The Hartree–Fock weight in the pentacene radical cation, from energy moments

The pentacene radical cation, C₂₂H₁₄⁺, has the SMILES c1ccc2cc3cc4cc5ccccc5cc4cc3cc2c1 when neutral, whose order numbers its heavy atoms. It is held planar, with these (y, z) in Å and their images under y → −y and z → −z: C1 (0.71, 6.12), C3 (−1.41, 4.93), C4 (−0.72, 3.68), C5 (−1.41, 2.46), C6 (−0.73, 1.23), C7 (−1.41, 0). Hydrogens lie on the outer bisectors, with C–H = 1.09 Å. Ĥ is the Coulomb Hamiltonian of 19 of its 21 valence π electrons (126 electrons in all are frozen) in 12 orbitals: π₂² π₃² π₄² π₅² π₆² π₇² π₈² π₉² π₁₀² π₁₁¹ of Hartree–Fock (ROHF) in 6-31G, and the lowest 2 of the 11 virtual π combinations closest to the STO-3G space. Its rounded integrals define a finite-basis problem, not the continuum one. Energies are in mEh, with totals counted from E(ROHF) = −840.777 Eh. The spin-averaged Fock levels are π₂ −660, π₃ −616, π₄ −561, π₅ −556 (12% each on C18 and C7), π₆ −516, π₇ −486, π₈ −463, π₉ −436, π₁₀ −403, π₁₁ −265 (17% each on C18 and C7), π₁₂ −54 (15% each on C18 and C7) and π₁₃ 36. Percentages are uncertified weights of orbitals on atoms and, below, of vectors in excitations i → a of the ROHF determinant (only the largest are listed).

ψ is the lowest of 2145 ²B₁g states (in D₂h), with energy E₀. Bound w = |⟨Φ|ψ⟩|², for the ROHF determinant Φ, from its Lanczos coefficients a_k (diagonal) and b_k, which encode its energy moments, and a sharp floor under the second level. Bounds are rounded outwards. Widths are taken from the printed bounds; other table entries, intermediate steps and diagnostics use unrounded values.

As exceptions, (V/D)², the share of the variance and the share of the slack come from the printed numbers.

The second ²B₁g level (80% π₈ → π₁₁), rounded down, is β = 103. A verified Cholesky factorization of Ĥ − β plus a rank-one term proves that only ψ lies below it (this step needs the whole matrix, and is not timed below). So w is Φ's whole weight below 103. These are the heaviest excitations in ψ, each with the norm V and mean energy D of its part of ĤΦ, and the first-order weight (V/D)² (all uncertified):
excitation | coupling V | energy D | (V/D)² | weight in ψ
π₇ → π₁₂ | 30 | 354 | 0.0072 | 0.0086
π₉ π₁₀ → π₁₁ π₁₂ | 28 | 368 | 0.0058 | 0.0059
π₁₀ π₁₁ → π₁₂ π₁₃ | 27 | 488 | 0.0031 | 0.0031
π₁₀² → π₁₂² | 19 | 463 | 0.0017 | 0.0022
π₈ π₉ → π₁₁ π₁₃ | 23 | 514 | 0.0020 | 0.0021

Their V² make up 19% of the variance, b₁² = 131.56². With a₁ = 0, Cantelli's inequality gives w ≥ 103²/(103² + 131.56²) ≈ 0.380. Next, a₂ = 670.62, so the Ritz values are 335.31 ∓ √(335.31² + 131.56²) = −24.89 and 695.51. As E₀ is below the first, averaging (Ĥ − 695.51)² in Φ gives w ≤ (131.56² + 695.51²)/720.40² ≈ 0.966 (Gauss). For the other side, the pivots of the Lanczos matrix minus β start from d₁ = −103, with d₂ = 670.62 − 103 + 131.56²/103 = 735.7. Closing the chain with a* = β + b₂²/d₂ = 103 + 290.46²/735.7 = 217.7 makes β an eigenvalue, with the levels −44.1, 103 and 829.4 (Gauss–Radau) and the lowest eigenvector (1, −0.3352, 0.3720). No spectrum with these moments has less weight below β (Chebyshev–Markov–Stieltjes), so w ≥ 1/(1 + 0.3352² + 0.3720²) ≈ 0.799.

Repeating this for 10 steps (14 ms to find a_k and b_k), the lowest levels also enclose E₀ (Lehmann, Ritz). The last column uses the uncertified w = 0.94399:
k | a_k | b_k | d_k | a* | E₀ ≥ | E₀ ≤ | w ≥ | w ≤ | width/(1 − w)
1 | 0 | 132 | −103 | −65 | −168.1 | 0 | 0.380 | 1 | 11
2 | 671 | 290 | 736 | 218 | −44.2 | −24.8 | 0.799 | 0.966 | 3.0
3 | 933 | 435 | 715 | 368 | −32.6 | −28.3 | 0.902 | 0.952 | 0.89
4 | 1233 | 563 | 865 | 469 | −30.2 | −29.0 | 0.931 | 0.948 | 0.30
5 | 1315 | 622 | 846 | 561 | −29.64 | −29.26 | 0.9393 | 0.9454 | 0.11
6 | 1579 | 718 | 1018 | 609 | −29.46 | −29.33 | 0.9423 | 0.9446 | 0.041
7 | 1635 | 774 | 1027 | 687 | −29.398 | −29.353 | 0.94339 | 0.94431 | 0.016
8 | 1561 | 769 | 874 | 779 | −29.381 | −29.363 | 0.94374 | 0.94416 | 0.0075
9 | 1730 | 793 | 951 | 765 | −29.3745 | −29.3670 | 0.94389 | 0.94409 | 0.0036
10 | 1576 | 751 | 812 | 798 | −29.3722 | −29.3689 | 0.943954 | 0.944044 | 0.0016

At k = 3, 84% of the slack is in the lower bound, whose spectrum puts 0.062 at 103. The true second level has 0.00054, and the heaviest excited levels have 0.0059 at 229 (51% π₇ → π₁₂), 0.0029 at 312 (43% π₉ π₁₀ → π₁₁ π₁₂) and 0.0052 at 349 (18% π₃ → π₁₂), uncertified. Lowering β to 37 or −3 would leave w ≥ 0.802 or 0.442. Knowing E₀ = −29.37 would give Eckart's w ≥ 103/132.37 ≈ 0.778, and Gordon's w ≤ 1/(1 + (29.37/131.56)²) ≈ 0.953, and then [0.921, 0.947] at k = 2, [0.9390, 0.9447] at k = 3 and [0.9425, 0.9443] at k = 4.